Six spin-½ electrons on Haldane's sphere at 2l = 15 with Coulomb repulsion in the n = 1 level, total spin 0

N = 6 spin-½ electrons share the 16 orbitals of one Landau level on a sphere, a finite shell with l = 15/2. That is the value 2l = 3 N − 3 of Laughlin's ν = 1/3 state. With n_m the number of pairs of angular momentum 2l − m (spin triplets for odd m, singlets otherwise), and Haldane's pseudopotentials V_m as coefficients,
H = 0.7118 n₀ + 0.4965 n₁ + 0.5612 n₂ + 0.3967 n₃ + 0.3373 n₄ + 0.3026 n₅ + 0.2792 n₆ + 0.2624 n₇ + 0.2498 n₈ + 0.2402 n₉ + 0.2328 n₁₀ + 0.2271 n₁₁ + 0.2229 n₁₂ + 0.2198 n₁₃ + 0.2179 n₁₄ + 0.2169 n₁₅.
These are the rounded values for 1/r (in units of e²/εℓ) in the n = 1 Landau level, with r the chord in magnetic lengths ℓ and radius √(13/2). There is no neutralizing background. Bound the lowest energy E with total spin S = 0.

Bounds are rounded outwards (lower ones down, upper ones up), and the certificate's constant down. Gaps come from the printed numbers, and the shares of the excess are rounded to sum to 100%.

The 16 numbers n_m ≥ 0 sum to 15, of which S(S + 1)/2 + 3N(N − 2)/8 = 9 are triplets. Spread evenly over the pair states they give 5.715, the mean energy of all 95,200 states with S = S_z = 0. The best S = 0 vector in 11,588 occupation states (1 s) gives E ≤ 4.727. Gaps to the upper bound are given as shares of the 0.988 gained below that mean.

Minimizing ⟨H⟩ over mean n_m, under conditions that every state obeys, bounds E from below. The rank-k density multipole has the square G_k = 6 + 2 Σ R_k(m) n_m ≥ 0, where the 6j symbol in R_k(m) = 16(−1)^m{15/2 15/2 15−m; 15/2 15/2 k} makes it a polynomial in x = (15 − m)(16 − m)/127.5 − 1: R₁ = x, R₂ = (255 x² + 2 x − 85)/168. The spin density gives G′_k = 18 + 2 (Σ_triplet − 3 Σ_singlet) R_k n_m ≥ 0.
With G₁ alone, the minimum 4.398 has n₅ = 9 and n₆ = 6, where R₁ ≈ −0.137, −0.294 and G₁ = 0.
With G₁ and G₂ alone, the minimum 4.604 has n₁ ≈ 0.869, n₄ ≈ 3.39, n₅ ≈ 8.13 and n₁₄ ≈ 2.61, where R₂ ≈ 0.137, −0.504, −0.479, 0.953 and G₁ = G₂ = 0.
With G₁, …, G₅ alone, the minimum 4.606 has n₁ ≈ 0.913, n₄ ≈ 3.31, n₅ ≈ 8.09, n₁₂ ≈ 0.683 and n₁₄ ≈ 2.01, where R₅ ≈ −0.443, 0.148, −0.195, 0.045, −0.765 and G₁ = G₂ = G₅ = 0.
Each row gives the bound, and the multipole that its minimum violates most (relative to its constant term), both from unrounded n_m.
conditions | E ≥ | gap | worst multipole | time
G_k, k ≤ 1 | 4.398 | 33% | G₂ = −7.2 | 1 ms
G_k, k ≤ 2 | 4.604 | 12% | G₅ = −0.93 | 2 ms
G_k, k ≤ 3 | 4.604 | 12% | G₅ = −0.93 | 2 ms
G_k, k ≤ 4 | 4.604 | 12% | G₅ = −0.93 | 2 ms
G_k, k ≤ 5 | 4.606 | 12% | all ≥ 0 | 3 ms
all G_k, G′_k | 4.606 | 12% | all ≥ 0 | 20 ms
Onsager's choice, subtracting the potential's own multipole expansion, gives 3.836 (gap 90%).

A rounded certificate for the full linear program subtracts
0.1 G₁ + 0.03 G₂ + 0.002 G₅
from H, leaving the constant −0.79200 and pair energies ≥ 0.35957. So E ≥ 15·0.35957 − 0.79200 ≥ 4.601. The best trial state's excess of 0.126 over that sits, by unrounded values, in G₂ (50%), n₃ (17%), G₅ (7%), n₈ (5%), n₇ (4%) and n₆ (4%), with the other 13% in smaller terms. The unrounded certificate, which isn't printed, proves the stronger 4.606.

For cubic O, O†O + OO† has no three-body part, so it constrains the n_m too. Its positivity for O = a†a†a† (T1: 40 blocks up to 5×5, 50 ms) leaves the bound as it is. Adding O = a†a†a (T2: 45 blocks up to 16×16, 0.2 s) gives 4.642 (gap 8.6%). In all, 4.642 ≤ E ≤ 4.727, with the lower bound from the run with T2, whose own certificate isn't printed.

The mean n_m for m ≤ 9 at each optimum, and the structure factor from all the unrounded n_m (uncertified):
m | x | spread evenly | linear program | + T1, T2 | best trial
0 | 0.88 | 1.37 | 0 | 0.00 | 0.0002
1 | 0.65 | 2.18 | 0.91 | 1.68 | 1.97
2 | 0.43 | 1.19 | 0 | 0.00 | 0.03
3 | 0.22 | 1.88 | 0 | 0.00 | 1.32
4 | 0.04 | 1.01 | 3.31 | 2.92 | 1.74
5 | −0.14 | 1.58 | 8.09 | 4.30 | 2.30
6 | −0.29 | 0.84 | 0 | 1.12 | 1.90
7 | −0.44 | 1.28 | 0 | 1.28 | 1.21
8 | −0.56 | 0.66 | 0 | 1.05 | 1.43
9 | −0.67 | 0.98 | 0 | 0.95 | 1.15
G_k/6 for k = 1, …, 12, linear program: 0, 0, 0.62, 2.80, 0, 0.21, 0.81, 2.09, 1.17, 0.50, 0.34, 0.57.
+ T1, T2: 0.00, 0.08, 1.37, 1.40, 0.45, 0.39, 0.82, 1.43, 1.23, 0.88, 0.78, 0.87.
Best trial: 0.01, 0.34, 1.29, 0.93, 0.69, 0.65, 0.82, 0.97, 0.95, 0.89, 0.95, 1.06.

The same conditions, spin by spin:
S | E ≥ | E ≤
0 | 4.642 | 4.727
1 | 4.642 | 4.722
2 | 4.642 | 4.722
3 | 4.651 | 4.710
No spin is excluded for the ground state. A Zeeman term −B S_z forces S = 3 when B > 0.068.